The order of the low levels of BeLiHe⁷⁺ (isosceles triangle with apex angle 120°, R = 0.8 bohr)

Two electrons move in the continuum around fixed nuclei: Be and He are each a distance R from Li, at an angle of 120°, where R = 0.8. In atomic units Ĥ = h₁ + h₂ + 1/r₁₂, with h = −∇²/2 − 4/r_Be − 3/r_Li − 2/r_He. Energies omit the nuclear repulsion, 6/0.8 + 12/0.8 + 8/1.3856 ≈ 28.274. The point group is Cs, with Be at (0.56, 0, 0), Li at (−0.21, −0.22, 0) and He at (−0.79, 0.33, 0). Levels are numbered 1¹A′, 2¹A′, … in each sector. How much of their order can be proved?

Bounds are rounded outwards (lower ones down, upper ones up). Gaps come from the printed numbers.

The states of h below −1.97 are counted by the eigenvalues above 1 of its Birman–Schwinger kernel. Expanding that in 1950 Sturmians, with a bound on the rest, shows that eigenvalue number 30 is at most 0.973, so there are only 29: 19×a′ + 10×a″. Gaussian orbitals |i⟩ approximate those, and 8×a′ + 3×a″ more allow for correlation. Bounds on their residuals prove h ≥ Σ eᵢ|i⟩⟨i| − 1.97(1 − P), where P projects on all 40. These are the main ones used below, with their radius about the centre of charge, their mean inverse distance from each kind of centre (which shows where they sit) and their e:

orbital | √⟨r²⟩ | ⟨1/r_Be⟩ | ⟨1/r_Li⟩ | ⟨1/r_He⟩ | e
1a′ | 0.600 | 3.35 | 1.86 | 0.88 | −13.776
2a′ | 0.667 | 2.03 | 2.65 | 1.34 | −10.672
3a′ | 0.942 | 1.00 | 1.52 | 1.89 | −7.348
1a″ | 0.956 | 1.20 | 1.24 | 0.87 | −6.486
4a′ | 1.1 | 1.15 | 1.20 | 1.20 | −5.879
5a′ | 1.3 | 1.18 | 0.87 | 0.79 | −5.124

Without repulsion a configuration has its bare energy, the sum of its e. A state with an electron outside P is only known to lie above −13.776 − 1.97 = −15.746, a ceiling on every bound from these orbitals. Bazley's projection restores part of the repulsion: by Cauchy–Schwarz, 1/r₁₂ is at least the operator that is (Q r₁₂ Q)⁻¹ on a set Q of configurations and 0 elsewhere, so that replacement lowers every level. Here Q holds all 1600 products, and the true Ĥ in the same space gives upper bounds (21 s). Each gap is relative to the level's distance below the one-electron ion at −13.757.

level | leading configuration (uncertified) | its bare energy | lower | upper | gap
1¹A′ | (1a′)² 96% | −13.776 − 13.776 = −27.552 | −25.695 | −25.542 | 1.3%
1³A′ | 1a′ 2a′ over 99% | −13.776 − 10.672 = −24.448 | −23.337 | −23.280 | 0.60%
2¹A′ | 1a′ 2a′ 95% | −13.776 − 10.672 = −24.448 | −22.602 | −22.395 | 2.4%
2³A′ | 1a′ 3a′ 99% | −13.776 − 7.348 = −21.124 | −20.173 | −20.130 | 0.67%
3¹A′ | 1a′ 3a′ 96% | −13.776 − 7.348 = −21.124 | −20.028 | −19.948 | 1.3%
4¹A′ | (2a′)² 96% | −10.672 − 10.672 = −21.344 | −19.822 | −19.664 | 2.7%
1³A″ | 1a′ 1a″ 99% | −13.776 − 6.486 = −20.262 | −19.224 | −19.187 | 0.68%
1¹A″ | 1a′ 1a″ 97% | −13.776 − 6.486 = −20.262 | −19.080 | −19.009 | 1.4%
3³A′ | 1a′ 4a′ 98% | −13.776 − 5.879 = −19.655 | −18.700 | −18.656 | 0.90%
5¹A′ | 1a′ 4a′ 95% | −13.776 − 5.879 = −19.655 | −18.561 | −18.473 | 1.9%
4³A′ | 1a′ 5a′ 98% | −13.776 − 5.124 = −18.900 | −18.048 | −18.009 | 0.92%

The same calculation puts every other level at −17.955 or above, so exactly 6·1 + 5·3 = 21 states lie lower, counting each level's spin and spatial degeneracy. The proved order is 1¹A′ < 1³A′ < 2¹A′ < 2³A′ < 3¹A′ < 4¹A′ < 1³A″ < 1¹A″ < 3³A′ < 5¹A′ < 4³A′. Repulsion puts 3¹A′ below 4¹A′, although 1a′ 3a′ starts 0.220 above (2a′)².

Separate Temple–Lehmann bounds with correlated Gaussians narrow 1¹A′ to [−25.550163, −25.549941], 1³A′ to [−23.282817, −23.282553], 2¹A′ to [−22.4097, −22.4080] and 1³A″ to [−19.19157, −19.18974].

Where one configuration makes up at least half of both a triplet and a singlet of the same symmetry, the best of these enclosures test Hund's rule. The means are those of the pure configuration in each spin:

configuration | levels | ⟨r₁₂⟩ | ⟨1/r₁₂⟩ | singlet − triplet | lower level
1a′ 2a′ | 1³A′, 2¹A′ | 0.989, 0.683 | 1.15, 2.10 | [0.872853, 0.874817] | triplet
1a′ 3a′ | 2³A′, 3¹A′ | 1.18, 1.10 | 0.989, 1.20 | [0.102, 0.225] | triplet
1a′ 1a″ | 1³A″, 1¹A″ | 1.07, 0.971 | 1.09, 1.32 | [0.10974, 0.18257] | triplet
1a′ 4a′ | 3³A′, 5¹A′ | 1.20, 1.14 | 1.01, 1.23 | [0.095, 0.227] | triplet